The equation of state of the t–J–V model on the plaquette ladder

Spin-½ electrons move on an infinite one-dimensional lattice with sites A, B, C and D in each cell, and the operators c are projected so that no site is doubly occupied. Each cell's bonds, with the far end's cell offset in brackets, are of three types:
  α (in plaquettes): A–B, C–D, with t = 1, V = 0.5, J = 2
  β (in plaquettes): A–C, B–D, with t = 1, V = 0.5, J = 2
  γ (between plaquettes): B–A(1), D–C(1), with t = 0.5, V = 0.25, J = 0.5
Each site has three bonds.

  H = Σ_bonds [−t T_ij + V n_i n_j + J(S_i·S_j − (1/4) n_i n_j)],

with T_ij = Σ_σ (c†_iσ c_jσ + h.c.), n_i = n_i↑ + n_i↓ and S_i the spin at i. Let e(n) be the ground-state energy per site at n electrons per site. What do bounds on it prove about the chemical potential, the charge gap at n = 3/4 and phase separation?

Bounds are rounded outwards (lower ones down, upper ones up), and the lines' intercepts down; a tiny safety margin can shift even round values. Percentages come from the printed numbers.

Lower bounds come from Anderson's argument. In a symmetry-averaged state equivalent terms have equal means, so one cell of H − μ Σ n_i has the same mean as any cluster operator h with the same total coefficient for each type of term. That mean is at least the lowest level of h over all particle numbers. All sites are equivalent. The coefficients are optimized on the sites A0 B0 C0 D0 A1, and then on A0 B0 C0 D0 A1 B1 C1 D1 A2 C2, there with T_ij and S_i·S_j allowed on further pairs, in 6 s a point. Sites are named by position, so B1 is site B of cell 1. Upper bounds are from matrix-product states of bond dimension up to 56. The gap between the two is given relative to the energy that the upper bound gains over uncorrelated sites, filled at random.

At n = 3/4, with sites numbered from 1 as listed, the coefficients on five sites, at μ = 0.18, round to
  h = −0.92 T_12 − 1.08 T_34 − 1.08 T_13 − 0.92 T_24 − T_25 + 3.23 S_1·S_2 + 0.77 S_3·S_4 + 0.77 S_1·S_3 + 3.23 S_2·S_4 + S_2·S_5 + 0.25 n_2 n_5 + 0.03 n_1 + 0.39 n_2 − 0.53 n_3 + 0.03 n_4 − 0.64 n_5.
With 0, 1, 2, … electrons the lowest levels are about 0.00, −2.21, −4.21, −4.543, −4.538, −4.539. The proved minimum gives e ≥ [−4.5429 + 0.18 × 3]/4 ≥ −1.0008. A separate certificate, not shown, has less rounded coefficients, and its own minimum over all particle numbers gives −1.0003.

The table's other lower bounds, including all those on 10 sites, come from separate certificates that are not shown. Unless stated otherwise, what follows uses the better lower bound in each row. Each certificate holds at every density, as a line of slope μ below e(n).
n | lower bound, 5 sites | lower bound, 10 sites | upper bound | uncorrelated sites | gap | the better bound's line
1/8 | −0.3126 | −0.3086 | −0.3023 | 0.0010 | 2.1% | −0.0169 − 2.334n
1/4 | −0.6060 | −0.5775 | −0.5626 | 0.0039 | 2.6% | −0.1188 − 1.835n
3/8 | −0.8659 | −0.7793 | −0.7641 | 0.0088 | 2.0% | −0.3102 − 1.251n
1/2 | −0.9837 | −0.9247 | −0.9217 | 0.0156 | 0.32% | −0.5242 − 0.801n
7/12 | −1.0078 | −0.9428 | −0.9359 | 0.0213 | 0.72% | −0.8472 − 0.164n
5/8 | −1.0151 | −0.9494 | −0.9424 | 0.0244 | 0.72% | −0.8551 − 0.151n
3/4 | −1.0003 | −0.9611 | −0.9554 | 0.0352 | 0.58% | −0.9394 − 0.029n
5/6 | −0.9851 | −0.9580 | −0.9545 | 0.0434 | 0.35% | −1.0172 + 0.071n
7/8 | −0.9775 | −0.9550 | −0.9528 | 0.0479 | 0.22% | −1.018 + 0.072n
Exactly, e(0) = 0.

Since e is convex, its slopes on either side of n lie between those of any chords to a lower and a higher density. The best chords give:
  n = 1/8: μ ≥ (−0.3086 − 0)/0.125 ≥ −2.47 and μ ≤ (−0.5626 + 0.3086)/0.125 ≤ −2.03
  n = 1/4: μ ≥ (−0.5775 + 0.3023)/0.125 ≥ −2.21 and μ ≤ (−0.7641 + 0.5775)/0.125 ≤ −1.49
  n = 3/8: μ ≥ (−0.7793 + 0.5626)/0.125 ≥ −1.74 and μ ≤ (−0.9217 + 0.7793)/0.125 ≤ −1.13
  n = 1/2: μ ≥ (−0.9247 + 0.7641)/0.125 ≥ −1.29 and μ ≤ (−0.9424 + 0.9247)/0.125 ≤ −0.14
  n = 7/12: μ ≥ (−0.9428 + 0.9217)/(1/12) ≥ −0.26 and μ ≤ (−0.9554 + 0.9428)/(1/6) ≤ −0.07
  n = 5/8: μ ≥ (−0.9494 + 0.9217)/0.125 ≥ −0.23 and μ ≤ (−0.9554 + 0.9494)/0.125 ≤ −0.04
  n = 3/4: μ ≥ (−0.9611 + 0.9424)/0.125 ≥ −0.15 and μ ≤ (−0.9528 + 0.9611)/0.125 ≤ 0.07
  n = 5/6: μ ≥ (−0.9580 + 0.9554)/(1/12) ≥ −0.04 and μ ≤ (−0.9528 + 0.9580)/(1/24) ≤ 0.13
  n = 7/8: μ ≥ (−0.9550 + 0.9554)/0.125 ≥ 0.00
The charge gap at n = 3/4, the jump of the slope, is at most 0.07 + 0.15 = 0.22. Chords cannot show that it is positive.

If two densities coexist, e is linear between them. That rules out these pairs, and any that enclose them:
  0 and 1/4: mixed with weights 1/2 and 1/2, they have energy at least −0.2888, but e(1/8) ≤ −0.3023;
  1/8 and 3/8: mixed with weights 1/2 and 1/2, they have energy at least −0.5440, but e(1/4) ≤ −0.5626;
  1/4 and 1/2: mixed with weights 1/2 and 1/2, they have energy at least −0.7511, but e(3/8) ≤ −0.7641;
  3/8 and 7/12: mixed with weights 2/5 and 3/5, they have energy at least −0.8774, but e(1/2) ≤ −0.9217;
  5/8 and 5/6: mixed with weights 2/5 and 3/5, they have energy at least −0.9546, but e(3/4) ≤ −0.9554.

At a given μ the density minimizes e − μn. A line a + sn and a trial value Φ of e − μn then require a + (s − μ)n ≤ Φ.
  At μ = −1.9 the state with n = 1/4 reaches −0.0876, so n ≥ (−0.0876 + 0.0169)/(−2.334 + 1.9) ≥ 0.16 and n ≤ (−0.0876 + 0.3102)/(−1.251 + 1.9) ≤ 0.35.
  At μ = −1.4 the state with n = 3/8 reaches −0.2391, so n ≥ (−0.2391 + 0.1188)/(−1.835 + 1.4) ≥ 0.27 and n ≤ (−0.2391 + 0.5242)/(−0.801 + 1.4) ≤ 0.48.
  At μ = −0.9 the state with n = 1/2 reaches −0.4717, so n ≥ (−0.4717 + 0.3102)/(−1.251 + 0.9) ≥ 0.46 and n ≤ (−0.4717 + 0.8472)/(−0.164 + 0.9) ≤ 0.52.
  At μ = −0.4 the state with n = 1/2 reaches −0.7217, so n ≥ (−0.7217 + 0.5242)/(−0.801 + 0.4) ≥ 0.49 and n ≤ (−0.7217 + 0.8472)/(−0.164 + 0.4) ≤ 0.54.